Anderson's cluster bound for the Ising model in a tilted field on the infinite face-centred cubic lattice

Each site is bonded to its twelve nearest neighbours. With Pauli matrices, H = Σ J ZᵢZⱼ − Σ h Xᵢ − Σ b Zᵢ. Enclose the ground-state energy per site, e₀, for
  (a) J = −1; h = 15; b = 2
  (b) J = −1; h = 9; b = 1

Bounds are rounded outwards (lower ones down, upper ones up). Percentages come from the rounded numbers as printed.

(a) The lattice contains a tetrahedron, with bonds 1–2, 1–3, 1–4, 2–3, 2–4, 3–4. Let K be the same model on this cluster, with J = −4; h = 15; b = 2. Its couplings total ΣJ = −24, Σh = 60, Σb = 8, which is what H has for 4 sites, counting half of each bond at a site. The lattice's symmetries reach every site and every bond, so all copies of K add up to a multiple of H. Hence e₀ is at least K's lowest level divided by that number of sites.

No off-diagonal element is positive, so by Perron–Frobenius some ground state is nonnegative and has every symmetry. Up to the site permutations (1 2 3 4) and (1 2), the amplitudes (with their weights) are ψ₁ on ↑↑↑↑ (1), ψ₂ on ↓↑↑↑ (4), ψ₃ on ↓↓↑↑ (6), ψ₄ on ↓↓↓↑ (4), ψ₅ on ↓↓↓↓ (1). The weight w counts the configurations that share an amplitude. K is symmetric for the squared norm Σ wψ², and ⟨K⟩ = Σ wψ(Kψ)/Σ wψ². On the amplitudes, K acts as
  (Kψ)₁ = −32ψ₁ − 60ψ₂
  (Kψ)₂ = −15ψ₁ − 4ψ₂ − 45ψ₃
  (Kψ)₃ = −30ψ₂ + 8ψ₃ − 30ψ₄
  (Kψ)₄ = −45ψ₃ + 4ψ₄ − 15ψ₅
  (Kψ)₅ = −60ψ₄ − 16ψ₅
For any positive ψ, the lowest level is a weighted average of the entry-by-entry ratios Kψ/ψ, as the overlap of ψ with that nonnegative ground state shows. So the least ratio is a lower bound (Barta). ψ = (80, 42, 29, 27, 34) gives Kψ = (−5080, −2673, −1838, −1707, −2164), so e₀ ≥ (−1082/17)/4 = −541/34 ≥ −15.9118.

For an upper bound, give every site the unnormalized amplitudes (5, 3) on ↑, ↓, with ⟨Z⟩ = 8/17 and ⟨X⟩ = 15/17. With 6 bonds per site, e₀ ≤ −6·(8/17)·(8/17) − 15·(15/17) − 2·(8/17) = −4481/289 ≤ −15.5051.

Hence −15.9118 ≤ e₀ ≤ −15.5051, a gap of 2.6% of the trial energy's depth below the spectrum's mean (at 0).

(b) The lattice contains an octahedron, with bonds 1–2, 1–3, 1–4, 1–5, 2–3, 2–5, 2–6, 3–4, 3–6, 4–5, 4–6, 5–6. Let K be the same model on this cluster, with J = −3; h = 9; b = 1. Its couplings total ΣJ = −36, Σh = 54, Σb = 6, which is what H has for 6 sites.

Up to the site permutations (1 2 3 6 4 5), (1 6) and (1 2 6 4), the amplitudes (with their weights) are ψ₁ on ↑↑↑↑↑↑ (1), ψ₂ on ↓↑↑↑↑↑ (6), ψ₃ on ↓↓↑↑↑↑ (12), ψ₄ on ↓↑↑↑↑↓ (3), ψ₅ on ↓↓↓↑↑↑ (8), ψ₆ on ↓↓↑↓↑↑ (12), ψ₇ on ↓↓↓↓↑↑ (12), ψ₈ on ↓↓↑↓↑↓ (3), ψ₉ on ↓↓↓↓↓↑ (6), ψ₁₀ on ↓↓↓↓↓↓ (1). Now
  (Kψ)₁ = −42ψ₁ − 54ψ₂
  (Kψ)₂ = −9ψ₁ − 16ψ₂ − 36ψ₃ − 9ψ₄
  (Kψ)₃ = −18ψ₂ − 2ψ₃ − 18ψ₅ − 18ψ₆
  (Kψ)₄ = −18ψ₂ + 10ψ₄ − 36ψ₆
  (Kψ)₅ = −27ψ₃ − 27ψ₇
  (Kψ)₆ = −18ψ₃ − 9ψ₄ + 12ψ₆ − 18ψ₇ − 9ψ₈
  (Kψ)₇ = −18ψ₅ − 18ψ₆ + 2ψ₇ − 18ψ₉
  (Kψ)₈ = −36ψ₆ + 14ψ₈ − 18ψ₉
  (Kψ)₉ = −36ψ₇ − 9ψ₈ − 8ψ₉ − 9ψ₁₀
  (Kψ)₁₀ = −54ψ₉ − 30ψ₁₀
ψ = (90, 33, 16, 13, 11, 9, 9, 7, 11, 19) gives Kψ = (−5562, −2031, −986, −788, −675, −522, −540, −424, −646, −1164), so e₀ ≥ (−309/5)/6 = −103/10 = −10.3.

For an upper bound, give every site the unnormalized amplitudes (5, 2) on ↑, ↓, with ⟨Z⟩ = 21/29 and ⟨X⟩ = 20/29. With 6 bonds per site, e₀ ≤ −6·(21/29)·(21/29) − 9·(20/29) − 21/29 = −8475/841 ≤ −10.0772.

Hence −10.3 ≤ e₀ ≤ −10.0772, a gap of 2.2% of the trial energy's depth below the spectrum's mean (at 0).